When does the well e^(−r) + 4r e^(−4r) first bind in the s wave? Pointwise and averaged bounds

Take H = −∇² − g v(r) (ħ = 1, mass ½) in the continuum in three dimensions, with v(r) = e^(−r) + 4r e^(−4r). Bound states with ℓ = 0 appear at g = g₁, g₂, …. Write the radial function at zero energy as f/r, and bound g₁ by iterating from f₀ = 1 − e^(−r). Compare the start 1 − e^(−3r), and the case of v multiplied by e^(−r).

Bounds are rounded outwards (lower ones down, upper ones up), and Temple's parameter ρ is rounded down. Errors and gaps come from the printed numbers.

Let h = Gf be the bounded solution of −h″ = v f with h(0) = 0. G has a positive kernel and eigenvalues 1/gⱼ, so g₁ lies between the extremes of f/Gf for any positive f (Collatz–Wielandt). Put fₙ₊₁ = Gfₙ.

v f₀ = e^(−r) − e^(−2r) + 4r e^(−4r) − 4r e^(−5r)
f₁ = 811/1000 − e^(−r) + e^(−2r)/4 − (1/8 + r/4)e^(−4r) + (8/125 + 4r/25)e^(−5r)
f₀/f₁ has its minimum 1/(811/1000) = 1000/811 ≈ 1.2330 at r = ∞, and has its maximum, from the slopes, 1/(59/100) = 100/59 ≈ 1.6949 at r = 0.
v f₁ = 811e^(−r)/1000 − e^(−2r) + e^(−3r)/4 + 811r e^(−4r)/250 − (1/8 + 17r/4)e^(−5r) + (8/125 + 29r/25)e^(−6r) − (r/2 + r²)e^(−8r) + (32r/125 + 16r²/25)e^(−9r)
f₂ = 351342599/559872000 − 811e^(−r)/1000 + e^(−2r)/4 − e^(−3r)/36 − (811/8000 + 811r/4000)e^(−4r) + (73/1000 + 17r/100)e^(−5r) − (169/13500 + 29r/900)e^(−6r) + (7/2048 + r/64 + r²/64)e^(−8r) − (352/273375 + 608r/91125 + 16r²/2025)e^(−9r)
f₁/f₂ has its minimum (811/1000)/(351342599/559872000) ≈ 1.2923 at r = ∞, and has its maximum, from the slopes, (59/100)/(81773/186624) = 2752704/2044325 ≈ 1.3465 at r = 0. Then f₃ and f₄ are found in the same way, but not written out.

G is symmetric, so aᵢ₊ⱼ = ∫₀^∞ v fᵢ fⱼ dr depends only on i + j, and each aₖ/aₖ₊₁ is a Rayleigh quotient above g₁.
a₀ = 1 − 1 + 1/3 + 1/4 − 8/25 + 1/9 = 337/900 ≈ 0.3744444
a₁ ≈ 0.2848920, a₀/a₁ ≈ 1.314338
a₂ ≈ 0.2173217, a₁/a₂ ≈ 1.310923
a₃ ≈ 0.1658600, a₂/a₃ ≈ 1.310272
a₄ ≈ 0.1265970, a₃/a₄ ≈ 1.310142

Temple's inequality needs a number ρ ≤ g₂. Here Tr G = ∫ r v dr = 9/8 = 1.125, so g₁ ≤ a₁/a₂ ≤ 1.311 gives g₂ ≥ 1/(9/8 − 1/1.311) ≥ 2.76. With ρ = 2.76, g₁ ≥ (ρaₖ₊₁ − aₖ)/(ρaₖ₊₂ − aₖ₊₁) if the numerator is positive, and k = 0 gives about 0.411858/0.314916. The row for fₙ gives the extremes of fₙ₋₁/fₙ, and then Temple's lower and Rayleigh's upper bound from the unrounded moments up to a₂ₙ, each pair with its relative gap.

iterate | least ratio | greatest | gap/g₁ | Temple | Rayleigh | gap/g₁
f₁ | 1.233 | 1.70 | 36% | 1.3078 | 1.31093 | 0.24%
f₂ | 1.292 | 1.347 | 4.2% | 1.310024 | 1.310142 | 0.0090%
f₃ | 1.3062 | 1.3164 | 0.78% | 1.3101054 | 1.3101103 | 0.00037%
f₄ | 1.30930 | 1.3114 | 0.16% | 1.31010876 | 1.310108968 | 0.000016%

A validated node count gives 1.310108911 < g₁ < 1.310108912, and g₂ ≈ 6.429. Measured from the middle of that interval, the last step divided the least ratio's error by 4.8 and Rayleigh's by 25. Knowing g₂ ≥ 6.42 would raise Temple's bound at f₂ to 1.31010855, and cut its error from 0.0065% to 0.000028%.

Starting instead from f₀ = 1 − e^(−3r):
v f₀ = e^(−r) − (1 − 4r)e^(−4r) − 4r e^(−7r)
f₁ = 5703/5488 − e^(−r) − (1/16 + r/4)e^(−4r) + (8/343 + 4r/49)e^(−7r)
f₀/f₁ has its minimum 1/(5703/5488) = 5488/5703 ≈ 0.96230 at r = ∞, and has its maximum, from the slopes, 3/(45/49) = 49/15 ≈ 3.2667 at r = 0. Then f₂ is found in the same way, but not written out.
a₀ = 1 − 1/2 + 1/4 + 1/7 − 8/49 + 1/25 = 3771/4900 ≈ 0.7695918
a₁ ≈ 0.5437643, a₀/a₁ ≈ 1.415304
a₂ ≈ 0.4088777, a₁/a₂ ≈ 1.329895
So a₁/a₂ gives g₁ ≤ 1.330, an error of 1.5% instead of 0.063%, and f₁/f₂ lies between 1.226 and 1.50, a gap of 21% instead of 4.2%.

For v multiplied by e^(−r), from f₀ = 1 − e^(−r):
v f₀ = e^(−2r) − e^(−3r) + 4r e^(−5r) − 4r e^(−6r)
f₁ = 2239/13500 − e^(−2r)/4 + e^(−3r)/9 − (8/125 + 4r/25)e^(−5r) + (1/27 + r/9)e^(−6r)
f₀/f₁ has an interior minimum just above 4.27 at r ≈ 0.37, and has its maximum 1/(2239/13500) = 13500/2239 ≈ 6.0295 at r = ∞. Then f₂ is found in the same way, but not written out.
a₀ = 1/2 − 2/3 + 1/4 + 4/25 − 2/9 + 4/49 = 4531/44100 ≈ 0.1027438
a₁ ≈ 0.0221852893, a₀/a₁ ≈ 4.631166
a₂ ≈ 0.00481863548, a₁/a₂ ≈ 4.604061
a₃ ≈ 0.00104756949, a₂/a₃ ≈ 4.599824
a₄ ≈ 0.000227777983, a₃/a₄ ≈ 4.599081
Tr G = 157/500 = 0.314 and g₁ ≤ a₁/a₂ ≤ 4.605 allow ρ = 10.3. Temple's quotient at f₂ is about 0.005971330/0.001298544, so the moments give 4.59848 ≤ g₁ ≤ 4.59909, while f₁/f₂ lies between 4.515 and 4.73. These gaps are 0.013% and 4.7% of the node count's g₁ ≈ 4.599.